Which excitation classes a density-matrix bound needs: 3-borylcyclopropene (C₃H₅B), (6e, 7o)

The model geometry is Cs, with these bond lengths in Å: C1–C2 1.28; C1–C3, C2–C3 1.54; B–C3 1.53; C1–H1, C2–H2 1.06; C3–H3 1.09; B–H4 1.17; B–H5 1.17. Angles: C1–C3–B 121°, H3–C3–B 119°, H4–B–C3 120°, H5–B–C3 120°, H1–C1–C3 141°. Dihedrals: H1–C1–C3–B 75°, C1–C3–B–H4 about −151°, H5–B–C3–C1 about 29°, H3–C3–B–H4 0°. H is the Coulomb Hamiltonian of 6 electrons in the 7 natural orbitals of a ¹A′ CASSCF/def2-SVP solution, with 11 inner orbitals (8 a′, 3 a″) kept full. This finite model is defined by its integrals in double precision, and its lower bounds say nothing about the continuum.

Orbitals (Cs labels; main atomic weights; outer means beyond the valence shells):
1 (a′): σ(C1–C2, B–H4); C1/C2 2p 41%, H4 1s 23%, B 2p 16%
2 (a′): σ(C1–C2, B–H4); C1/C2 2p 39%, H4 1s 27%, B 2p 19%
3 (a′): mixed; C1/C2 2p 98%
4 (a″): mixed; C1/C2 2p 100%
5 (a″): σ*(C1–C2); C1/C2 2p 56%, C1/C2 2s 35%
6 (a′): σ*(B–H4); H4 1s 47%, B 2p 27%
7 (a″): partly outer

The determinant Φ with occupations |2220000⟩ lies at −140.9689 hartree. E is H's lowest singlet eigenvalue, in millihartree (mEh) from there, and −E will be called the correlation energy. If operators are sorted by whether each index is filled or empty in Φ, which classes tighten the lower bound?

Energy bounds are rounded outwards (lower ones down, upper ones up). The gaps and percentages that follow come from the printed numbers.

⟨H⟩ is linear in the one- and two-electron density matrices (the moments), so its minimum under conditions that every state obeys is a lower bound, here certified in interval arithmetic. The minimizing moments are called the optimum. With annihilators a, occupations n = a†a and their total N, ⟨B†B⟩ ≥ 0 for any linear combination B of monomials aa (D), a†a† (Q) or a†a (G). For aaa (T1) or a†aa (T2), the three-electron terms cancel in ⟨B†B + BB†⟩ ≥ 0. The moments are spin-invariant, and obey the sum rules ⟨X(N − 6)⟩ = ⟨XS_z⟩ = 0 for X = 1 or a†a.

Full CI (254 ¹A′ functions) gives a state Ψ with the leading weights |2220000⟩ 0.945, |2202000⟩ 0.028, |1211100⟩ 0.0056, |2111100⟩ 0.0053, |1120020⟩ 0.0032, |1120200⟩ 0.0021 and occupations 1.980, 1.979, 1.930, 0.069, 0.021, 0.014, 0.007. Ψ proves E ≤ −76.5752 and is numerically exact, so a lower bound's gap to that is its own slack. DQG gives E ≥ −78.168 in 0.3 s, a gap of 1.5928 mEh, or 2.1% of the correlation energy.

Write o for an annihilator on the filled orbitals 1, 2 and 3, and v for one on the empty 4, 5, 6 and 7. The column Φ has ⟨B†B⟩, or ⟨B†B + BB†⟩, in Φ for a monomial B on distinct spin orbitals. Moments are uncertified. Barring one class of monomials from the B of DQG gives:
class | monomials | Φ | E ≥ without it | factor on the gap
oo (D) | C(6,2) = 15 | 1 | −80.68 | ×2.58
ov (D) | 6×8 = 48 | 0 | −78.323 | ×1.10
vv (D) | C(8,2) = 28 | 0 | −80.78 | ×2.64
o†o† (Q) | C(6,2) = 15 | 0 | −79.20 | ×1.65
o†v† (Q) | 6×8 = 48 | 0 | −78.179 | ×1.01
v†v† (Q) | C(8,2) = 28 | 1 | −79.20 | ×1.65
o†o (G) | 6×6 = 36 | 0 | −89.99 | ×8.42
o†v (G) | 6×8 = 48 | 0 | −193.9 | ×73.7
v†o (G) | 8×6 = 48 | 1 | −193.3 | ×73.3
v†v (G) | 8×8 = 64 | 0 | −90.49 | ×8.74

Without vv, the optimum violates D, for example on orbitals 3, 4 [mixed]. Take B₁ = a₃↓a₃↑ and B₂ = a₄↓a₄↑.
rounded mean of | Ψ | optimum
B₁†B₁ = n₃↑n₃↓ | 0.960 | 0.958
B₂†B₂ = n₄↑n₄↓ | 0.029 | 0.025
B₁†B₂ = a†₃↑a†₃↓a₄↓a₄↑ | −0.167 | −0.174
For B = B₁ + 5B₂, the last column gives ⟨B†B⟩ = 0.958 + 25×0.025 − 10×0.174 = −0.157, against 0.015 in Ψ.

Without o†o†, the optimum violates Q, for example on orbitals 2 [σ(C1–C2, B–H4)] and 3, 4 [mixed]. Take B₁ = a†₄↑a†₄↓, B₂ = a†₃↑a†₃↓ and B₃ = a†₂↑a†₂↓.
rounded mean of | Ψ | optimum
B₁†B₁ = (1−n₄↑)(1−n₄↓) = 1 − n₄↑ − n₄↓ + n₄↑n₄↓ | 0.9598 | 0.9589
B₂†B₂ = (1−n₃↑)(1−n₃↓) = 1 − n₃↑ − n₃↓ + n₃↑n₃↓ | 0.0293 | 0.0324
B₃†B₃ = (1−n₂↑)(1−n₂↓) = 1 − n₂↑ − n₂↓ + n₂↑n₂↓ | 0.0042 | 0.0044
B₁†B₂ = a₄↓a₄↑a†₃↑a†₃↓ = a†₃↑a†₃↓a₄↓a₄↑ | −0.1667 | −0.1760
B₁†B₃ = a₄↓a₄↑a†₂↑a†₂↓ = a†₂↑a†₂↓a₄↓a₄↑ | −0.0061 | −0.0140
B₂†B₃ = a₃↓a₃↑a†₂↑a†₂↓ = a†₂↑a†₂↓a₃↓a₃↑ | 0.0015 | −0.0056
For B = B₁ + 4B₂ + 3B₃, the last column gives ⟨B†B⟩ = 0.9589 + 16×0.0324 + 9×0.0044 − 8×0.1760 − 6×0.0140 − 24×0.0056 = −0.1095, against 0.1322 in Ψ.

Without o†v, the optimum violates G, for example on orbitals 1 [σ(C1–C2, B–H4)], 3, 4 [mixed] and 5 [σ*(C1–C2)]. Take B₁ = a†₄↑a₃↑, B₂ = a†₃↓a₄↓ and B₃ = a†₁↑a₅↑.
rounded mean of | Ψ | optimum
B₁†B₁ = n₃↑(1−n₄↑) = n₃↑ − n₃↑n₄↑ | 0.964 | 0.943
B₂†B₂ = (1−n₃↓)n₄↓ = n₄↓ − n₃↓n₄↓ | 0.034 | 0.057
B₃†B₃ = (1−n₁↑)n₅↑ = n₅↑ − n₁↑n₅↑ | 0.005 | 0.034
B₁†B₂ = a†₃↑a₄↑a†₃↓a₄↓ = a†₃↑a†₃↓a₄↓a₄↑ | −0.167 | −0.231
B₁†B₃ = a†₃↑a₄↑a†₁↑a₅↑ = −a†₁↑a†₃↑a₅↑a₄↑ | −0.025 | −0.167
B₂†B₃ = a†₄↓a₃↓a†₁↑a₅↑ = −a†₁↑a†₄↓a₅↑a₃↓ | 0.006 | 0.000
For B = B₁ + 2B₂ + 2B₃, the last column gives ⟨B†B⟩ = 0.943 + 4×0.057 + 4×0.034 − 4×0.231 − 4×0.167 + 8×0.000 = −0.285, against 0.400 in Ψ.

Now add one three-index class to DQG. An eigenvalue is the least value of a condition's mean square over B with coefficients of norm 1, here at the DQG optimum (– if above −10⁻⁵).
class | monomials | Φ | eigenvalue | E ≥ | gap closed
ooo (T1) | C(6,3) = 20 | 1 | – | −78.168 | 0%
oov (T1) | C(6,2)×8 = 120 | 0 | −0.00098 | −77.754 | 26%
ovv (T1) | 6×C(8,2) = 168 | 0 | −0.0011 | −77.730 | 27%
vvv (T1) | C(8,3) = 56 | 1 | – | −78.168 | 0%
o†oo (T2) | 6×C(6,2) = 90 | 0 | – | −78.168 | 0%
o†ov (T2) | 6×6×8 = 288 | 0 | −0.0015 | −77.646 | 33%
o†vv (T2) | 6×C(8,2) = 168 | 1 | – | −78.168 | 0%
v†oo (T2) | 8×C(6,2) = 120 | 1 | – | −78.168 | 0%
v†ov (T2) | 8×6×8 = 384 | 0 | −0.0011 | −77.570 | 38%
v†vv (T2) | 8×C(8,2) = 224 | 0 | −0.00016 | −78.167 | 0.1%

Within v†ov, the DQG optimum violates T2, for example on orbitals 1, 2 [σ(C1–C2, B–H4)], 4 [mixed] and 6 [σ*(B–H4)]. Take B₁ = a†₄↓a₆↑a₁↑ and B₂ = a†₄↓a₆↑a₂↑ (braces are anticommutators).
rounded mean of | Ψ | DQG
{B₁†, B₁} = n₁↑(1−n₄↓)n₆↑ + (1−n₁↑)n₄↓(1−n₆↑) = n₄↓ − n₁↑n₄↓ + n₁↑n₆↑ − n₄↓n₆↑ | 0.0058 | 0.0035
{B₂†, B₂} = n₂↑(1−n₄↓)n₆↑ + (1−n₂↑)n₄↓(1−n₆↑) | 0.0051 | 0.0032
{B₁†, B₂} = [(1−n₄↓)n₆↑ − n₄↓(1−n₆↑)]a†₁↑a₂↑ = −(n₄↓ − n₆↑)a†₁↑a₂↑ | −0.0053 | −0.0038
In the last column the cross term's size exceeds the Cauchy–Schwarz limit √(0.0035×0.0032) = 0.0033. For B = B₁ + B₂, ⟨B†B + BB†⟩ = 0.0035 + 0.0032 − 2×0.0038 = −0.0009, against 0.0003 in Ψ. Alone, this 2×2 block gains next to nothing.

Two classes in the same B also bring their cross terms. The best six of the 21 pairs within T1 or T2:
pair | their separate shares | E ≥ | gap closed
o†ov with v†vv | 33% and 0.1% | −77.217 | 60%
o†oo with v†ov | 0% and 38% | −77.219 | 60%
o†vv with v†ov | 0% and 38% | −77.221 | 59%
o†ov with v†ov | 33% and 38% | −77.242 | 58%
oov with ovv | 26% and 27% | −77.291 | 55%
o†ov with v†oo | 33% and 0% | −77.403 | 48%

Across o†ov and v†vv, the DQG optimum violates T2, for example on orbitals 3, 4 [mixed] and 5 [σ*(C1–C2)]. Take B₁ = a†₅↓a₅↑a₄↑ and B₂ = a†₃↓a₄↑a₃↑.
rounded mean of | Ψ | DQG
{B₁†, B₁} = n₄↑n₅↑(1−n₅↓) + (1−n₄↑)(1−n₅↑)n₅↓ = n₅↓ + n₄↑n₅↑ − n₄↑n₅↓ − n₅↑n₅↓ | 0.0025 | 0.0016
{B₂†, B₂} = n₃↑(1−n₃↓)n₄↑ + (1−n₃↑)n₃↓(1−n₄↑) | 0.0012 | 0.0013
{B₁†, B₂} = −[n₄↑ + (1−n₄↑)]a†₃↓a†₅↑a₅↓a₃↑ = −a†₃↓a†₅↑a₅↓a₃↑ | −0.0018 | −0.0020
For B = B₁ + B₂, the last column gives ⟨B†B + BB†⟩ = 0.0016 + 0.0013 − 2×0.0020 = −0.0011, against 0.0001 in Ψ. Alone, this 2×2 block gives E ≥ −78.130, closing 2.4% of the gap.

Across o†oo and v†ov, the DQG optimum violates T2, for example on orbitals 1, 2 [σ(C1–C2, B–H4)], 3, 4 [mixed] and 5 [σ*(C1–C2)]. Take B₁ = a†₄↓a₅↑a₃↑, B₂ = a†₃↓a₃↑a₂↑ and B₃ = a†₃↓a₃↑a₁↑.
rounded mean of | Ψ | DQG
{B₁†, B₁} = n₃↑(1−n₄↓)n₅↑ + (1−n₃↑)n₄↓(1−n₅↑) = n₄↓ − n₃↑n₄↓ + n₃↑n₅↑ − n₄↓n₅↑ | 0.0330 | 0.0358
{B₂†, B₂} = n₂↑n₃↑(1−n₃↓) + (1−n₂↑)(1−n₃↑)n₃↓ | 0.0041 | 0.0035
{B₃†, B₃} = n₁↑n₃↑(1−n₃↓) + (1−n₁↑)(1−n₃↑)n₃↓ | 0.0040 | 0.0031
{B₁†, B₂} = −[n₃↑ + (1−n₃↑)]a†₃↓a†₅↑a₄↓a₂↑ = −a†₃↓a†₅↑a₄↓a₂↑ | −0.0058 | −0.0062
{B₁†, B₃} = −[n₃↑ + (1−n₃↑)]a†₃↓a†₅↑a₄↓a₁↑ = −a†₃↓a†₅↑a₄↓a₁↑ | 0.0060 | 0.0061
{B₂†, B₃} = [n₃↑(1−n₃↓) − (1−n₃↑)n₃↓]a†₂↑a₁↑ = (n₃↑ − n₃↓)a†₂↑a₁↑ | 0.0015 | 0.0018
For B = B₁ + 3B₂ − 3B₃, the last column gives ⟨B†B + BB†⟩ = 0.0358 + 9×0.0035 + 9×0.0031 − 6×0.0062 − 6×0.0061 − 18×0.0018 = −0.0110, against 0.0081 in Ψ. Alone, this 3×3 block gives E ≥ −78.106, closing 3.9% of the gap.

From the best pair, classes are added according to the eigenvalue that they expose at the last optimum.
added | eigenvalue | spin-adapted operators | E ≥ | gap over −E | DQG gap closed | seconds
o†ov, v†vv | −0.0019 | 196 | −77.217 | 0.84% | 60% | 0.8
v†oo | −0.0045 | 244 | −76.7008 | 0.16% | 92% | 1
v†ov | −0.0010 | 388 | −76.6263 | 0.067% | 97% | 2.1
o†oo, o†vv, ooo, oov, ovv, vvv | not calculated | 637 | −76.6178 | 0.056% | 97% | 3.8

With 31% of the operators, o†ov and v†vv bring 61% of what all of T1 and T2 bring.